The order of the levels of a sum of two powers

In the continuum in three dimensions, H = −∇² + V(r) (ħ = 1, mass ½), with V(r) = √r − 0.2/√r. A level's label starts with its number of radial nodes plus one. In what order do the lowest levels come, and how short a proof does each step have?

Bounds are rounded outwards (lower ones down, upper ones up), and each staircase's heights away from the curve that it bounds, sometimes with an extra margin. Gaps between levels come from the printed numbers.

At a fixed energy ε, w = √r times the radial function obeys w″ = Qw in the variable ln r, with Q = (ℓ + ½)² + r²(V − ε). By Sturm's theorem its zeros count the sector's levels below ε, and raising Q can only remove zeros. So a staircase above Q can prove that one level is below ε, and a staircase below Q that the next is above. The table lists consecutive levels from a validated integration, with the running number of states, not counting spin. It then gives the uncertified kinetic energy, the gap to the next level, between the middles of their intervals and relative to the lower one's kinetic energy, a separating ε, and the fewest steps found for the two staircases, with at most 60 each and round radii.

level | E between | states | ⟨T⟩ | gap | ε | steps
1s | 1.6858 and 1.6859 | 1 | 0.397 | 126% | 2 | 5 + 3
1p | 2.1870 and 2.1871 | 4 | 0.483 | 53% | 2.3 | 10 + 11
2s | 2.4406 and 2.4407 | 5 | 0.532 | 23% | 2.52 | 24 + 14
1d | 2.5606 and 2.5607 | 10 | 0.551 | 36% | 2.66 | 9 + 13
2p | 2.7595 and 2.7596 | 13 | 0.590 | 18% | 2.84 | 19 + 17
1f | 2.8678 and 2.8679 | 20 | 0.608 | 15% | 2.89 | 29 + 35
3s | 2.9579 and 2.9580 | 21 | 0.629 | 12% | 3.01 | 50 + 48
2d | 3.0352 and 3.0353 | 26 | 0.641 | 15% | 3.1 | 20 + 12
1g | 3.1330 and 3.1331 | 35 | 0.658 | – | – | –

Three of these pairs of staircases are written out below. On a step of height ±k², let a be k times its length in ln r. Then y = w′/w becomes k(y + k tanh a)/(k + y tanh a) for +k², and k(y − k tan a)/(k + y tan a) for −k². A finite first step starts w at y = k, and the last step adds a zero if it's entered with y < −k. A wall is an infinitely high step, which starts w at zero or ends the count. Each row gives the radius where a step ends, its height (proved in interval arithmetic), a, the new y and the zeros so far. The proof itself uses unrounded a and y.

For 1p < 2.3, Q = 2.25 − 0.2r^(3/2) − 2.3r² + r^(5/2), and a staircase above Q must give at least one zero:
r | height | a | y | zeros
1.05 | 2.26 | – | 1.503 | 0
1.55 | 0.63 | 0.3091 | 1.111 | 0
1.95 | −0.67 | 0.1879 | 0.7592 | 0
2.35 | −1.73 | 0.2454 | 0.3755 | 0
2.85 | −2.7 | 0.3170 | −0.1521 | 0
4.3 | −3.68 | 0.7890 | −2.265 | 0
5.1 | −1.13 | 0.1814 | −4.038 | 0
6.1 | 5.56 | 0.4222 | −9.773 | 0
8.5 | 41.77 | 2.144 | 7.396 | 1
∞ | wall | – | – | 1

For 2s > 2.3, Q = 0.25 − 0.2r^(3/2) − 2.3r² + r^(5/2), and a staircase below Q must give at most one zero:
r | height | a | y | zeros
0.22 | 0.14 | – | 0.3742 | 0
0.44 | −0.13 | 0.2499 | 0.2230 | 0
0.63 | −0.45 | 0.2408 | 0.05393 | 0
0.83 | −0.86 | 0.2557 | −0.1857 | 0
1.05 | −1.38 | 0.2762 | −0.5430 | 0
1.35 | −2.14 | 0.3676 | −1.291 | 0
1.75 | −3.21 | 0.4650 | −3.429 | 0
5.1 | −6.34 | 2.693 | −1.340 | 1
6.1 | −3.14 | 0.3173 | −2.557 | 1
7.3 | 3.55 | 0.3384 | −3.484 | 1
∞ | 17.71 | – | k ≈ 4.208 | 1

For 1d < 2.66, Q = 6.25 − 0.2r^(3/2) − 2.66r² + r^(5/2), and a staircase above Q must give at least one zero:
r | height | a | y | zeros
1.9 | 6.26 | – | 2.502 | 0
2.6 | 1.1 | 0.3290 | 1.613 | 0
3.2 | −1.66 | 0.2675 | 0.9380 | 0
3.8 | −3.81 | 0.3354 | 0.2206 | 0
5.6 | −5.49 | 0.9086 | −2.485 | 0
6.5 | −1.73 | 0.1960 | −4.394 | 0
7.7 | 8.79 | 0.5023 | −9.661 | 0
10.5 | 63.44 | 2.470 | 9.244 | 1
∞ | wall | – | – | 1

For 2p > 2.66, Q = 2.25 − 0.2r^(3/2) − 2.66r² + r^(5/2), and a staircase below Q must give at most one zero:
r | height | a | y | zeros
0.79 | 1 | – | 1.000 | 0
1.15 | −0.1 | 0.1187 | 0.6987 | 0
1.45 | −1.2 | 0.2539 | 0.3555 | 0
1.75 | −2.4 | 0.2913 | −0.1020 | 0
2.05 | −3.6 | 0.3002 | −0.7010 | 0
2.4 | −4.9 | 0.3489 | −1.702 | 0
2.9 | −6.8 | 0.4935 | −4.786 | 0
6.2 | −10.7 | 2.485 | −1.066 | 1
6.9 | −7.4 | 0.2910 | −2.131 | 1
7.7 | −3 | 0.1900 | −3.228 | 1
8.9 | 4.7 | 0.3140 | −4.695 | 1
15 | 22.5 | 2.476 | −0.7485 | 1
∞ | 263.5 | – | k ≈ 16.23 | 1

For 2d < 3.1, Q = 6.25 − 0.2r^(3/2) − 3.1r² + r^(5/2), and a staircase above Q must give at least two zeros:
r | height | a | y | zeros
1.25 | 6.3 | – | 2.510 | 0
1.65 | 2.9 | 0.4728 | 1.977 | 0
1.95 | 0.9 | 0.1585 | 1.601 | 0
2.2 | −0.7 | 0.1009 | 1.270 | 0
2.45 | −2.2 | 0.1596 | 0.9066 | 0
2.7 | −3.7 | 0.1869 | 0.4984 | 0
2.95 | −5.2 | 0.2019 | 0.03022 | 0
3.2 | −6.7 | 0.2106 | −0.5217 | 0
3.5 | −8.3 | 0.2582 | −1.347 | 0
3.9 | −10.1 | 0.3439 | −2.930 | 0
5.5 | −12.4 | 1.211 | 10.16 | 1
7.2 | −19.1 | 1.177 | −0.05496 | 1
7.8 | −16.7 | 0.3271 | −1.448 | 1
8.3 | −13.6 | 0.2291 | −2.541 | 1
8.8 | −9.3 | 0.1784 | −3.637 | 1
9.4 | −2.5 | 0.1043 | −5.009 | 1
10 | 6.2 | 0.1541 | −6.683 | 1
11 | 25.2 | 0.4785 | −10.91 | 1
13.5 | 101 | 2.058 | 23.19 | 2
∞ | wall | – | – | 2

For 1g > 3.1, Q = 20.25 − 0.2r^(3/2) − 3.1r² + r^(5/2), and a staircase below Q must give no zeros:
r | height | a | y | zeros
3.1 | 6.28 | – | 2.506 | 0
3.7 | 2.72 | 0.2918 | 2.078 | 0
4.2 | −0.01 | 0.01268 | 1.644 | 0
4.6 | −1.94 | 0.1267 | 1.275 | 0
5 | −3.59 | 0.1580 | 0.8786 | 0
5.5 | −5.17 | 0.2167 | 0.3484 | 0
7.5 | −6.35 | 0.7816 | −1.893 | 0
8.2 | −4.19 | 0.1827 | −2.738 | 0
8.9 | −0.35 | 0.04846 | −3.568 | 0
9.7 | 5.69 | 0.2053 | −4.426 | 0
11 | 15.57 | 0.4963 | −5.389 | 0
∞ | 39.16 | – | k ≈ 6.258 | 0